A correlation in the Ising ferromagnet on a two-dimensional net with coordination 4 and 6

The infinite net has sites A, B and C in each cell (x,y). The bonds are A–B, A–B(−1,0), A–C, A–C(0,−1), B–C, B–C(0,−1), C–C(0,1) and their translates, where a bare letter means cell 0. Each site has a spin + or −, and δᵢⱼ is 1 for equal spins and 0 otherwise. The Boltzmann weight has a factor (4/3)^δᵢⱼ for each bond. Up to a shift of the energy's zero, that is H = −ΣJσᵢσⱼ with βJ = 0.144. Bound ⟨δᵢⱼ⟩ on sites A and C, averaged over the lattice's symmetries, in any periodic Gibbs state.

Bounds are rounded outwards (lower ones down, upper ones up), and the gaps between them come from the printed numbers.

Averaging over lattice symmetries and reversing all spins keeps a state Gibbs. In a Gibbs state any finite set of free sites has Boltzmann probabilities given its boundary (the Dobrushin–Lanford–Ruelle equations), but the boundary's distribution is unknown. So any quantity's average lies between its least and greatest conditional mean, and terms that average to zero by symmetry may be added to it first. The tables give these conditional means, with one boundary state for each distinct row of means, and in each ⟨X⟩ is the wanted average.

Let site 0 = A be free, with the boundary 1 = B, 2 = B(−1,0), 3 = C, 4 = C(0,−1). Take X = (δ₀₃ + δ₀₄)/2 and Y = (δ₁₃ + δ₁₄)/2. By symmetry ⟨X⟩ = ⟨Y⟩.
boundary | odds +:− | X | Y | X + (2/15)(X − Y)
++++ | 256:81 | 256/337 | 1 | 1226/1685
+++− | 16:9 | 1/2 | 1/2 | 0.500
++−− | 1:1 | 1/2 | 0 | 0.567
+−++ | 16:9 | 16/25 | 1 | 0.592
+−−− | 9:16 | 16/25 | 0 | 0.725
X is least at +++− and ++−−, so ⟨X⟩ ≥ 1/2. X + (2/15)(X − Y) is greatest at ++++, so ⟨X⟩ ≤ 1226/1685.

Let sites 0 = C(0,−1) and 1 = A be free, with the boundary 2 = A(0,−1), 3 = B(0,−1), 4 = B, 5 = C, 6 = C(0,−2), 7 = B(−1,0). Take X = δ₀₁, Y = δ₄₅, V = (δ₀₂ + δ₀₃ + δ₀₄ + δ₁₅ + δ₂₆ + δ₃₆ + δ₄₅)/7 and W = δ₀₄. By symmetry ⟨X⟩ = ⟨Y⟩, ⟨X⟩ = ⟨V⟩ and ⟨X⟩ = ⟨W⟩.
boundary | odds ++:+−:−+:−− | X | Y | V | W | X + (1/33)(X − Y) − (1/11)(X − V) + (2/23)(X − W) | X + (1/40)(X − Y) + (2/17)(X − V) + (3/29)(X − W)
++++++ | 65536:20736:11664:6561 | 0.690 | 1 | 0.888 | 0.826 | 0.687 | 0.6449
+++++− | 4096:2304:729:729 | 0.614 | 1 | 0.865 | 0.814 | 0.608 | 0.554
++++−+ | 4096:1296:1296:729 | 0.6505 | 1 | 0.5583 | 0.7270 | 0.625 | 0.6447
++++−− | 256:144:81:81 | 337/562 | 1 | 0.534 | 200/281 | 0.572 | 0.586
+++−++ | 256:144:81:81 | 337/562 | 0 | 0.648 | 200/281 | 0.612 | 0.597
+++−+− | 256:256:81:144 | 400/737 | 0 | 310/469 | 512/737 | 0.557 | 0.527
+++−−+ | 16:9:9:9 | 25/43 | 0 | 93/301 | 25/43 | 0.574 | 0.628
+++−−− | 16:16:9:16 | 32/57 | 0 | 128/399 | 32/57 | 0.557 | 0.604
++−+++ | 256:144:81:81 | 337/562 | 0 | 0.61591 | 81/281 | 0.646 | 0.64493
++−++− | 256:256:81:144 | 400/737 | 0 | 0.593 | 225/737 | 0.584 | 0.575
++−+−+ | 16:9:9:9 | 25/43 | 0 | 93/301 | 18/43 | 0.588 | 0.6448
++−+−− | 16:16:9:16 | 32/57 | 0 | 2/7 | 25/57 | 0.564 | 0.621
++−−++ | 16:16:9:16 | 32/57 | 1 | 292/399 | 25/57 | 0.574 | 0.543
++−−+− | 144:256:81:256 | 400/737 | 1 | 0.748 | 337/737 | 0.555 | 0.516
++−−−+ | 9:9:9:16 | 25/43 | 1 | 3/7 | 25/43 | 167/301 | 0.589
++−−−− | 81:144:81:256 | 337/562 | 1 | 0.445 | 337/562 | 0.573 | 0.608
+−++++ | 4096:1296:1296:729 | 0.651 | 1 | 0.636 | 0.727 | 0.632 | 0.636
+−+++− | 256:144:81:81 | 337/562 | 1 | 0.616 | 200/281 | 0.579 | 0.576
+−++−+ | 256:81:144:81 | 337/562 | 1 | 0.616 | 337/562 | 0.589 | 0.588
+−++−− | 16:9:9:9 | 25/43 | 1 | 179/301 | 25/43 | 0.570 | 0.569
+−+−++ | 16:9:9:9 | 25/43 | 0 | 3/7 | 25/43 | 0.585 | 0.614
+−+−+− | 16:16:9:16 | 32/57 | 0 | 178/399 | 32/57 | 0.568 | 0.589
+−+−−+ | 16:9:16:16 | 32/57 | 0 | 164/399 | 25/57 | 0.575 | 0.606
+−+−−− | 9:9:9:16 | 25/43 | 0 | 3/7 | 18/43 | 0.599 | 0.631
X + (1/33)(X − Y) − (1/11)(X − V) + (2/23)(X − W) is least at ++−−−+, so ⟨X⟩ ≥ 167/301. X + (1/40)(X − Y) + (2/17)(X − V) + (3/29)(X − W) is greatest at ++−+++, so ⟨X⟩ ≤ 0.6450.

Let sites 0 = A, 1 = C and 2 = A(0,1) be free, with the boundary 3 = B, 4 = B(−1,0), 5 = C(0,−1), 6 = B(0,1), 7 = C(0,1), 8 = B(−1,1). Take X = (δ₀₁ + δ₁₂)/2, Y = (δ₀₅ + δ₁₃ + δ₁₆ + δ₂₇ + δ₃₅ + δ₆₇)/6, V = (δ₃₅ + δ₆₇)/2 and W = (δ₁₃ + δ₁₆)/2. By symmetry ⟨X⟩ = ⟨Y⟩, ⟨X⟩ = ⟨V⟩ and ⟨W⟩ = ⟨V⟩.
boundary | X | Y | V | W | X − (8/35)(X − Y) + (22/109)(X − V) − (4/35)(W − V) | X + (16/11)(X − Y) − (9/14)(X − V) + (1/11)(W − V)
++++++ | 0.67953 | 0.84506 | 1 | 0.79953 | 0.676 | 0.627
+++++− | 0.6424 | 0.8198 | 1 | 0.7872 | 0.635 | 0.595
++++−+ | 611/998 | 0.579 | 1/2 | 337/499 | 0.607 | 0.604
++++−− | 0.5853 | 0.5968 | 1/2 | 0.6572 | 0.587 | 0.528
+++−++ | 611/998 | 0.5526 | 1/2 | 1/2 | 0.621 | 0.627
+++−+− | 0.5853 | 0.5284 | 1/2 | 1/2 | 0.590 | 0.613
+++−−+ | 0.5674 | 0.7116 | 1 | 1/2 | 0.570 | 0.590
+++−−− | 0.559822 | 0.733274 | 1 | 1/2 | 0.56777 | 0.545
++−++− | 562/949 | 0.5529 | 1/2 | 625/949 | 0.584 | 0.605
++−+−+ | 0.573 | 0.316 | 0 | 0.520 | 0.570 | 0.626
++−+−− | 57/100 | 1/3 | 0 | 1/2 | 0.574 | 0.593
++−−++ | 0.57286 | 1/3 | 0 | 1/2 | 0.577 | 0.598
++−−+− | 57/100 | 31/100 | 0 | 1/2 | 0.568 | 0.62721
++−−−+ | 57/100 | 0.507 | 1/2 | 1/2 | 0.570 | 0.617
+−+++− | 0.6084 | 0.7942 | 1 | 0.7742 | 0.598 | 0.569
+−++−− | 57/100 | 57/100 | 1/2 | 16/25 | 0.568 | 0.538
+−+−++ | 562/949 | 0.531 | 1/2 | 1/2 | 0.597 | 0.622
+−+−−+ | 57/100 | 69/100 | 1 | 1/2 | 0.568 | 0.626
+−−+−− | 0.573 | 0.351 | 0 | 0.480 | 0.583 | 0.571
+−−−++ | 57/100 | 107/300 | 0 | 1/2 | 0.579 | 0.559
X − (8/35)(X − Y) + (22/109)(X − V) − (4/35)(W − V) is least at +++−−−, so ⟨X⟩ ≥ 0.5677. X + (16/11)(X − Y) − (9/14)(X − V) + (1/11)(W − V) is greatest at ++−−+−, so ⟨X⟩ ≤ 0.6273.

Using every such identity gives a linear program for the boundary states' probabilities. Each row below adds one set of free sites, which replaces any that it contains. Gaps are relative to |⟨δᵢⱼ⟩ − 1/2|, the distance from random states, which is 0.0945 at the last row's midpoint.
region added | unknowns | ⟨δᵢⱼ⟩ ≥ | ⟨δᵢⱼ⟩ ≤ | gap | time
each single site | 20 | 0.537 | 0.663 | 133% | 0.01 s
A, B | 19 | 0.538 | 0.663 | 132% | 0.01 s
C(0,−1), A | 37 | 0.568 | 0.627 | 62% | 0.02 s
B(−1,0), A | 51 | 0.568 | 0.625 | 60% | 0.03 s
A, C, A(0,1) | 39 | 0.569 | 0.625 | 59% | 0.02 s
B(0,−1), C(0,−1), A | 59 | 0.576 | 0.618 | 44% | 0.03 s
A, B, C, A(0,1) | 46 | 0.577 | 0.617 | 42% | 0.03 s
A, B, C, A(0,1), B(0,1) | 28 | 0.577 | 0.617 | 42% | 0.01 s
A, C, A(0,1), B(0,1), C(0,1), A(0,2) | 100 | 0.588 | 0.602 | 15% | 0.06 s
A, B, C, A(0,1), B(0,1), C(0,1), A(0,2) | 142 | 0.589 | 0.600 | 12% | 0.4 s

In row 10, the range is [0.575, 0.623] from one region and its own symmetries alone, the same with identities between single sites and [0.589, 0.601] with those between pairs. The largest shifts, in total variation, that each neighbour alone can cause in a site's distribution sum to as much as 6×7/50 = 0.840, so Dobrushin's criterion proves the Gibbs state unique. With the weight (4/3)^(δᵢⱼ) changed to w^(δᵢⱼ), row 10 gives [0.526, 0.527] at w = 11/10, [0.553, 0.556] at w = 6/5, [0.667, 0.737] at w = 5/3 and [0.765, 0.956] at w = 5/2.